Sturmian bounds for H₆⁵⁺ as a piece of the simple cubic lattice

Nuclei 1–6, each of charge 1, are fixed at (0,1,1), (1,0,0), (1,1,0), (1,1,1), (1,2,0) and (2,1,1), in units of 4. An electron in ℝ³, at distances r₁, …, r₆ from them, has H = −½Δ − 1/r₁ − … − 1/r₆ in atomic units. We enclose its ground energy E.

Bounds are rounded outwards (lower ones down, upper ones up), and the ratios Mv/v up for E's lower bound and down for its upper one. Gaps and percentages of −E come from the printed bounds.

The point group D₂d makes the sites within {1,2,5,6} and {3,4} equivalent. The table gives the distances Rᵢⱼ, the potential of the other charges Zⱼ, and ⟨H⟩ (rounded up) in each nucleus's own 1s orbital. Distances, overlaps and matrices are shown rounded, but used unrounded.
site | to 1 | to 2 | to 3 | to 4 | to 5 | to 6 | Σ Zⱼ/Rᵢⱼ | 1s energy
1 | 0 | 6.93 | 5.66 | 4 | 6.93 | 8 | 0.840 | −1.34
3 | 5.66 | 4 | 0 | 4 | 4 | 5.66 | 1.10 | −1.60
Site 3 gives E ≤ −1.60, and merging all 6 units of charge gives E ≥ −18.

In the inner product of −½Δ + k²/2, k/rᵢ = Σₙ Pᵢₙ/n, where Pᵢₙ projects on the n² Sturmians of shell n about site i (hydrogen orbitals, all with exponent k). So H ≥ −k²/2 exactly when K = Σ ZᵢPᵢₙ/n is at most k (Birman–Schwinger). Past shell N, replacing 1/n by 1/(N+1) raises K and gives a lower bound on E, while replacing it by 0 gives an upper bound. As Σₙ Pᵢₙ = 1, either leaves a finite matrix.

For N = 1, K ≤ 3 + ½Σ ZᵢPᵢ₁, and that sum's nonzero eigenvalues are those of Mᵢⱼ = S(Rᵢⱼ)Zⱼ, with the overlap S(R) = (1+kR)e^(−kR). For a positive v, the top one lies between the least and greatest (Mv)ᵢ/vᵢ (Collatz–Wielandt). At k = 3.55, S(4) = 1.0×10⁻⁵ and the rest are under 0.0005. With v = 1 the greatest ratio is 1.001. So K ≤ 3 + 1.001/2 ≤ 3.55, and E ≥ −6.30125.
For the upper bound, K ≥ Σ ZᵢPᵢ₁. At k = 1.12, S(4) = 0.062, S(5.66) = 0.013, S(6.93) = 0.0037 and S(8) = 0.0013. Here are M, with its columns summed over equivalent sites, and a v:
M | 1,2,5,6 | 3,4 | v | Mv/v
1 | 1.009 | 0.075 | 1 | 1.158
3 | 0.150 | 1.062 | 2 | 1.137
So K reaches 1.137 ≥ 1.12, and E ≤ −0.6272.

More shells, with k tuned, give these bounds in interval arithmetic. Only functions invariant under D₂d are needed, as the ground state is positive.
N | functions | tail 6/(N+1) | lower | upper | gap/(−E) | time
1 | 2 | 3 | −6.13 | −0.64 | 329% | 10 ms
2 | 7 | 2 | −3.56 | −0.79 | 166% | 10 ms
3 | 17 | 3/2 | −2.54 | −1.03 | 91% | 10 ms
4 | 33 | 6/5 | −2.04 | −1.26 | 47% | 10 ms
6 | 90 | 6/7 | −1.75 | −1.57 | 11% | 30 ms
8 | 190 | 2/3 | −1.695 | −1.637 | 3.5% | 60 ms
12 | 567 | 6/13 | −1.678 | −1.660 | 1.1% | 0.5 s
16 | 1260 | 6/17 | −1.6734 | −1.6661 | 0.44% | 3.8 s
18 | 1755 | 6/19 | −1.6726 | −1.6672 | 0.32% | 5.4 s
From N = 12 to 18 the gap falls like N^−3.0. The upper bound passes site 3's −1.60 by N = 8. An uncertified Ritz calculation in 294 Gaussians gives −1.6704.

A cut only misprices the weight beyond it. Here, uncertified, are the N = 18 trial state's weights ⟨Pᵢₙ⟩ in percent, the Gaussians' ⟨1/rᵢ⟩ = −∂E/∂Zᵢ, and the same derivative of the N = 2 lower bound.
site | n=1 | 2 | 3 | 4 | 5 | 6 | 7 | n>7 | ⟨1/rᵢ⟩ | at N=2
1 | 0.6 | 1.5 | 6.0 | 17.0 | 27.3 | 22.2 | 10.5 | 14.9 | 0.223 | 1.04
3 | 30.9 | 18.3 | 13.6 | 14.4 | 12.2 | 5.0 | 1.4 | 4.2 | 0.594 | 1.48
So ⟨−½Δ⟩ ≈ −1.670 + 4×0.223 + 2×0.594 ≈ 0.41. Cutting only some sites from 12 shells to 2 drops the lower bound from −1.678 to −3.003 for {1,2,5,6} (79% of −E) and −1.894 for {3,4} (13%).

Multiplying every length by t, at N = 12, with the nuclear repulsion U ≥ 2.784/t:
t | E | gap/(−E) | E + U at least
0.25 | [−4.8312, −4.8280] | 0.066% | 6.30
0.5 | [−2.8690, −2.8639] | 0.18% | 2.69
0.75 | [−2.0896, −2.0806] | 0.43% | 1.62
1 | [−1.678, −1.660] | 1.1% | 1.10
1.25 | [−1.431, −1.401] | 2.1% | 0.796
1.5 | [−1.275, −1.227] | 3.9% | 0.581
2 | [−1.103, −1.003] | 10% | 0.289